Ground-state bootstrap of a loop of four Josephson junctions

Superconducting islands 1, 2 and 3 and the ground, 0, are joined by the junctions 1–0 (area 0.5), 1–2, 2–3 (area 0.5, flux phase π/2) and 3–0. A junction of the default area, 1, has capacitance C and Josephson energy 3, in units of e²/2C. A further capacitance C joins 1–2. H = 4nᵀc⁻¹n + V, where c is the capacitance matrix in units of C, nⱼ = −i ∂/∂φⱼ counts Cooper pairs, with no cut-off, and
  V = −1.5 cos φ₁ − 3 cos φ₃ − 3 cos(φ₁ − φ₂) + 1.5 sin(φ₂ − φ₃).
Bound the ground energy E₀ on both sides.

Bounds, including derived ones, are rounded outwards (lower ones down, upper ones up). Gaps and growth factors come from the printed numbers.

Here c = [2.5, −2, 0; −2, 2.5, −0.5; 0, −0.5, 1.5], so the charging energy is (56n₁² + 96n₁n₂ + 32n₁n₃ + 60n₂² + 40n₂n₃ + 36n₃²)/11. For an angle θ, write i[H, θ] = 2κm with [θ, m] = i, and V′ = i[m, V]. The stationarity of m sin tθ is the recursion 2κt⟨m cos tθ m⟩ = ⟨V′ sin tθ⟩ − ½κt³⟨cos tθ⟩. For instance, at t = 1:
  θ = φ₁: κ = 56/11, m = (7n₁ + 6n₂ + 2n₃)/7, V′ = (21 sin φ₁ + 12 sin φ₃ + 6 sin(φ₁ − φ₂) + 12 cos(φ₂ − φ₃))/14
    ⟨m cos θ m⟩ = (231 − 784⟨cos φ₁⟩ + 66⟨cos φ₂⟩ − 231⟨cos 2φ₁⟩ − 132⟨cos(φ₁ + φ₃)⟩ + 132⟨cos(φ₁ − φ₃)⟩ − 66⟨cos(2φ₁ − φ₂)⟩ + 132⟨sin(φ₁ + φ₂ − φ₃)⟩ + 132⟨sin(φ₁ − φ₂ + φ₃)⟩)/3136
  θ = φ₁ − φ₂: κ = 20/11, m = 0.4n₁ − 0.6n₂ − 0.2n₃, V′ = 0.6 sin φ₁ − 0.6 sin φ₃ + 3 sin(φ₁ − φ₂) − 0.6 cos(φ₂ − φ₃)
    ⟨m cos θ m⟩ = (165 + 33⟨cos φ₂⟩ − 33⟨sin(φ₁ − φ₃)⟩ − 100⟨cos(φ₁ − φ₂)⟩ − 33⟨cos(2φ₁ − φ₂)⟩ + 33⟨cos(φ₁ − φ₂ + φ₃)⟩ − 33⟨cos(φ₁ − φ₂ − φ₃)⟩ − 165⟨cos(2φ₁ − 2φ₂)⟩ − 33⟨sin(φ₁ − 2φ₂ + φ₃)⟩)/400

For a real periodic F, H is the local energy ε = (H exp F)/exp F plus a positive form in the operators ∂ⱼ − ∂ⱼF. Take
  F = 0.2 cos φ₁ + 0.5 cos φ₃ + 0.8 cos(φ₁ − φ₂) − 0.2 sin(φ₂ − φ₃)
  ∂₁F = −0.2 sin φ₁ − 0.8 sin(φ₁ − φ₂)
  ∂₂F = 0.8 sin(φ₁ − φ₂) − 0.2 cos(φ₂ − φ₃)
  ∂₃F = −0.5 sin φ₃ + 0.2 cos(φ₂ − φ₃)
  ε = (−657 − 265 cos φ₁ − 64 cos φ₂ + 80 sin φ₂ − 750 cos φ₃ + 56 cos 2φ₁ + 80 cos(φ₁ + φ₃) − 80 cos(φ₁ − φ₃) + 64 sin(φ₁ − φ₃) − 850 cos(φ₁ − φ₂) + 265 sin(φ₂ − φ₃) + 225 cos 2φ₃ + 64 cos(2φ₁ − φ₂) − 64 sin(φ₁ + φ₂ − φ₃) − 80 cos(φ₁ − φ₂ + φ₃) − 64 sin(φ₁ − φ₂ + φ₃) + 80 cos(φ₁ − φ₂ − φ₃) − 80 sin(φ₂ − 2φ₃) + 320 cos(2φ₁ − 2φ₂) + 64 sin(φ₁ − 2φ₂ + φ₃) − 56 cos(2φ₂ − 2φ₃))/550
A sum of squares proves ε ≥ −4.1, so E₀ ≥ −4.1. With more harmonics,
  F = 0.22 cos φ₁ + 0.67 cos φ₃ + 0.98 cos(φ₁ − φ₂) − 0.22 sin(φ₂ − φ₃) − 0.04 cos 2φ₃ − 0.05 cos(2φ₁ − 2φ₂)
  ε = (−103049 − 20900 cos φ₁ − 8624 cos φ₂ + 11792 sin φ₂ − 34752 cos φ₃ + 6776 cos 2φ₁ + 11792 cos(φ₁ + φ₃) − 11792 cos(φ₁ − φ₃) + 8624 sin(φ₁ − φ₃) − 57200 cos(φ₁ − φ₂) − 1408 sin(φ₂ + φ₃) + 20900 sin(φ₂ − φ₃) + 11601 cos 2φ₃ + 8624 cos(2φ₁ − φ₂) − 7744 sin(φ₁ + φ₂ − φ₃) − 1408 cos(φ₁ + 2φ₃) + 1408 cos(φ₁ − 2φ₃) − 13132 cos(φ₁ − φ₂ + φ₃) − 7744 sin(φ₁ − φ₂ + φ₃) + 13132 cos(φ₁ − φ₂ − φ₃) + 880 cos(φ₁ − 2φ₂) − 11792 sin(φ₂ − 2φ₃) − 9648 cos 3φ₃ − 880 sin(2φ₁ − φ₂ − φ₃) + 28020 cos(2φ₁ − 2φ₂) + 1568 cos(φ₁ − φ₂ + 2φ₃) − 1568 cos(φ₁ − φ₂ − 2φ₃) + 8624 sin(φ₁ − 2φ₂ + φ₃) − 6776 cos(2φ₂ − 2φ₃) + 1408 sin(φ₂ − 3φ₃) + 576 cos 4φ₃ − 880 cos(3φ₁ − 2φ₂) + 1340 cos(2φ₁ − 2φ₂ + φ₃) − 1340 cos(2φ₁ − 2φ₂ − φ₃) − 9800 cos(3φ₁ − 3φ₂) − 160 cos(2φ₁ − 2φ₂ + 2φ₃) + 160 cos(2φ₁ − 2φ₂ − 2φ₃) − 880 sin(2φ₁ − 3φ₂ + φ₃) + 500 cos(4φ₁ − 4φ₂))/55000
Now ε ≥ −3.72, so E₀ ≥ −3.72.

At level L, an operator O combines products of up to L of V's exponentials, and of up to L − 1 with one nⱼ. Every state has ⟨O†O⟩ ≥ 0, and the ground state is stationary and has ⟨O†[H, O]⟩ ≥ 0 too. The least and greatest ⟨H⟩ that they allow bound E₀, by exactly checked semidefinite duals. The gap is from the lower bound to the best trial energy, relative to the energy gained from V, −E₀ ≈ 3.02.

L | operators | lower, from ⟨O†O⟩ alone | lower | upper | gap | seconds
1 | 12 | −3.75 | −3.44 | none | 0.14 | 0.2
2 | 62 | −3.085 | −3.035 | −0.72 | 0.0043 | 46

Trial states give E₀ ≤ −1.47 (a product state) and E₀ ≤ −3.022 (all |nⱼ| ≤ 9). With constraints left out at level 2:

restriction | lower | distance from the best trial energy grows by
only multiples of one term's angle | −3.055 | ×2.5
no new operator uses φ₁ − φ₂ | −3.118 | ×7.4
no new operator uses φ₂ − φ₃ | −3.066 | ×3.4

The constraints bound other means too. The last two columns are uncertified.

mean of | certified at level 2, with ⟨H⟩ ≤ the trial energy | an optimum of ⟨O†O⟩ ≥ 0 at level 1 | product state
cos φ₁ | [0.279, 0.330] | 0.40 | 0.36
cos(φ₁ − φ₂) | [0.702, 0.730] | 0.72 | 0.093
sin(φ₂ − φ₃) | [−0.330, −0.279] | −0.40 | −0.14
cos φ₃ | [0.577, 0.630] | 0.64 | 0.61

With a flux phase of 0 on junction 2–3 instead, level 2 and a trial state put E₀ in [−3.259, −3.243], lower by at least 0.208. With a flux phase of π on junction 2–3 instead, level 2 and a trial state put E₀ in [−2.7581, −2.7504], higher by at least 0.263. Second-order perturbation theory gives −4.29, which is provably too low. The harmonic approximation min V + ½Σω, with min V ≈ −8.394 and ω ≈ 3.53, 4.55, 4.77, gives −1.969, which is provably too high.